The curvature of the energy in N for the Bose–Hubbard model on the complete bipartite graph of 3 + 3 sites

The bonds ⟨ij⟩ are 1–4, 1–5, 1–6, 2–4, 2–5, 2–6, 3–4, 3–5, 3–6. N bosons have H = −Σ t(bᵢ†bⱼ + bⱼ†bᵢ) + Σ U nᵢ(nᵢ − 1)/2. With E(N) the lowest eigenvalue, is G = E(N + 1) + E(N − 1) − 2E(N) positive?
  (a) N = 3; t = 1; U = 6
  (b) N = 3; t = 1; U = 20

Bounds are rounded outwards (lower ones down, upper ones up). Percentages come from the rounded numbers as printed.

(a) Take N = 2. Use the symmetric wavefunction ψ of the N positions, labelled by the sites' occupations. A hop from a site with n bosons then carries a factor n. No off-diagonal element is positive, so by Perron–Frobenius some ground state is nonnegative and has every symmetry. Up to the site permutations (1 4 2 5 3 6) and (1 2), the amplitudes (with their weights) are ψ₁ on 200000 (6), ψ₂ on 110000 (12), ψ₃ on 100100 (18). The weight w counts the configurations that share an amplitude, times N!/Π nᵢ!. H is symmetric for the squared norm Σ wψ², and ⟨H⟩ = Σ wψ(Hψ)/Σ wψ². On the amplitudes, H acts as
  (Hψ)₁ = 6ψ₁ − 6ψ₃
  (Hψ)₂ = −6ψ₃
  (Hψ)₃ = −2ψ₁ − 4ψ₂
For any positive ψ, the lowest level is a weighted average of the entry-by-entry ratios Hψ/ψ, as the overlap of ψ with that nonnegative ground state shows. So the least ratio is a lower bound (Barta), while ⟨H⟩ is an upper bound. ψ = (16, 33, 30) gives Hψ = (−84, −180, −164), with ratios of about −5.25, −5.45, −5.47. The least gives E(2) ≥ −82/15 ≥ −5.4667, and ⟨H⟩ = (−8064 − 71280 − 88560)/(1536 + 13068 + 16200) ≤ −5.4507.

Take N = 3. The amplitudes (with their weights) are ψ₁ on 300000 (6), ψ₂ on 210000 (36), ψ₃ on 200100 (54), ψ₄ on 111000 (12), ψ₅ on 110100 (108). Now
  (Hψ)₁ = 18ψ₁ − 9ψ₃
  (Hψ)₂ = 6ψ₂ − 3ψ₃ − 6ψ₅
  (Hψ)₃ = −ψ₁ − 2ψ₂ + 4ψ₃ − 4ψ₅
  (Hψ)₄ = −9ψ₅
  (Hψ)₅ = −2ψ₂ − 2ψ₃ − ψ₄ − 4ψ₅
ψ = (5, 14, 12, 31, 25) gives Hψ = (−18, −102, −85, −225, −183), with ratios of about −3.6, −7.29, −7.08, −7.26, −7.32. The least gives E(3) ≥ −7.32, and ⟨H⟩ = (−540 − 51408 − 55080 − 83700 − 494100)/(150 + 7056 + 7776 + 11532 + 67500) ≤ −7.2843.

Take N = 4. The amplitudes (with their weights) are ψ₁ on 400000 (6), ψ₂ on 310000 (48), ψ₃ on 300100 (72), ψ₄ on 220000 (36), ψ₅ on 211000 (72), ψ₆ on 210100 (432), ψ₇ on 200200 (54), ψ₈ on 200110 (216), ψ₉ on 111100 (144), ψ₁₀ on 110110 (216). Now
  (Hψ)₁ = 36ψ₁ − 12ψ₃
  (Hψ)₂ = 18ψ₂ − 3ψ₃ − 9ψ₆
  (Hψ)₃ = −ψ₁ − 2ψ₂ + 18ψ₃ − 3ψ₇ − 6ψ₈
  (Hψ)₄ = 12ψ₄ − 12ψ₆
  (Hψ)₅ = 6ψ₅ − 6ψ₆ − 6ψ₉
  (Hψ)₆ = −ψ₂ − ψ₄ − ψ₅ + 6ψ₆ − ψ₇ − 4ψ₈ − 4ψ₁₀
  (Hψ)₇ = −4ψ₃ − 8ψ₆ + 12ψ₇
  (Hψ)₈ = −2ψ₃ − 8ψ₆ + 6ψ₈ − 2ψ₉
  (Hψ)₉ = −3ψ₅ − 3ψ₈ − 6ψ₁₀
  (Hψ)₁₀ = −8ψ₆ − 4ψ₉
ψ = (2, 5, 4, 8, 18, 13, 6, 12, 29, 26) gives Hψ = (24, −39, −30, −60, −144, −111, −48, −98, −246, −220), with ratios of about 12, −7.8, −7.5, −7.5, −8, −8.54, −8, −8.17, −8.48, −8.46. The least gives E(4) ≥ −111/13 ≥ −8.5385, and ⟨H⟩ = (288 − 9360 − 8640 − 17280 − 186624 − 623376 − 15552 − 254016 − 1027296 − 1235520)/(24 + 1200 + 1152 + 2304 + 23328 + 73008 + 1944 + 31104 + 121104 + 146016) ≤ −8.4185.

Hence G ≥ −8.5385 − 5.4667 − 2·(−7.2843) = 0.5634 and G ≤ −8.4185 − 5.4507 − 2·(−7.32) = 0.7708, a range of 30% of the uncertified numerical value 0.700. So G > 0, and at any chemical potential μ strictly between −1.8176 and −1.2542, E − μN is lower at N = 3 than at 2 or 4.

(b) Take N = 2. Up to the site permutations (1 4 2 5 3 6) and (1 2), the amplitudes (with their weights) are ψ₁ on 200000 (6), ψ₂ on 110000 (12), ψ₃ on 100100 (18). Now
  (Hψ)₁ = 20ψ₁ − 6ψ₃
  (Hψ)₂ = −6ψ₃
  (Hψ)₃ = −2ψ₁ − 4ψ₂
ψ = (3, 14, 12) gives Hψ = (−12, −72, −62), with ratios of about −4, −5.14, −5.17. The least gives E(2) ≥ −31/6 ≥ −5.1667, and ⟨H⟩ = (−216 − 12096 − 13392)/(54 + 2352 + 2592) = −36/7 ≤ −5.1428.

Take N = 3. The amplitudes (with their weights) are ψ₁ on 300000 (6), ψ₂ on 210000 (36), ψ₃ on 200100 (54), ψ₄ on 111000 (12), ψ₅ on 110100 (108). Now
  (Hψ)₁ = 60ψ₁ − 9ψ₃
  (Hψ)₂ = 20ψ₂ − 3ψ₃ − 6ψ₅
  (Hψ)₃ = −ψ₁ − 2ψ₂ + 18ψ₃ − 4ψ₅
  (Hψ)₄ = −9ψ₅
  (Hψ)₅ = −2ψ₂ − 2ψ₃ − ψ₄ − 4ψ₅
ψ = (1, 4, 3, 23, 16) gives Hψ = (33, −25, −19, −144, −101), with ratios of about 33, −6.25, −6.33, −6.26, −6.31. The least gives E(3) ≥ −19/3 ≥ −6.3334, and ⟨H⟩ = (198 − 3600 − 3078 − 39744 − 174528)/(6 + 576 + 486 + 6348 + 27648) = −3066/487 ≤ −6.2956.

Take N = 4. The amplitudes (with their weights) are ψ₁ on 400000 (6), ψ₂ on 310000 (48), ψ₃ on 300100 (72), ψ₄ on 220000 (36), ψ₅ on 211000 (72), ψ₆ on 210100 (432), ψ₇ on 200200 (54), ψ₈ on 200110 (216), ψ₉ on 111100 (144), ψ₁₀ on 110110 (216). Now
  (Hψ)₁ = 120ψ₁ − 12ψ₃
  (Hψ)₂ = 60ψ₂ − 3ψ₃ − 9ψ₆
  (Hψ)₃ = −ψ₁ − 2ψ₂ + 60ψ₃ − 3ψ₇ − 6ψ₈
  (Hψ)₄ = 40ψ₄ − 12ψ₆
  (Hψ)₅ = 20ψ₅ − 6ψ₆ − 6ψ₉
  (Hψ)₆ = −ψ₂ − ψ₄ − ψ₅ + 20ψ₆ − ψ₇ − 4ψ₈ − 4ψ₁₀
  (Hψ)₇ = −4ψ₃ − 8ψ₆ + 40ψ₇
  (Hψ)₈ = −2ψ₃ − 8ψ₆ + 20ψ₈ − 2ψ₉
  (Hψ)₉ = −3ψ₅ − 3ψ₈ − 6ψ₁₀
  (Hψ)₁₀ = −8ψ₆ − 4ψ₉
ψ = (1, 1, 1, 2, 11, 7, 2, 6, 40, 34) gives Hψ = (108, −6, 15, −4, −62, −36, 20, −18, −255, −216), with ratios of about 108, −6, 15, −2, −5.64, −5.14, 10, −3, −6.375, −6.35. The least gives E(4) ≥ −51/8 = −6.375, and ⟨H⟩ = (648 − 288 + 1080 − 288 − 49104 − 108864 + 2160 − 23328 − 1468800 − 1586304)/(6 + 48 + 72 + 144 + 8712 + 21168 + 216 + 7776 + 230400 + 249696) ≤ −6.2386.

Hence G ≥ −6.375 − 5.1667 − 2·(−6.2956) = 1.0495 and G ≤ −6.2386 − 5.1428 − 2·(−6.3334) = 1.2854, a range of 20% of the numerical value 1.201. So G > 0, and at any chemical potential μ strictly between −1.1289 and −0.0794, E − μN is lower at N = 3 than at 2 or 4.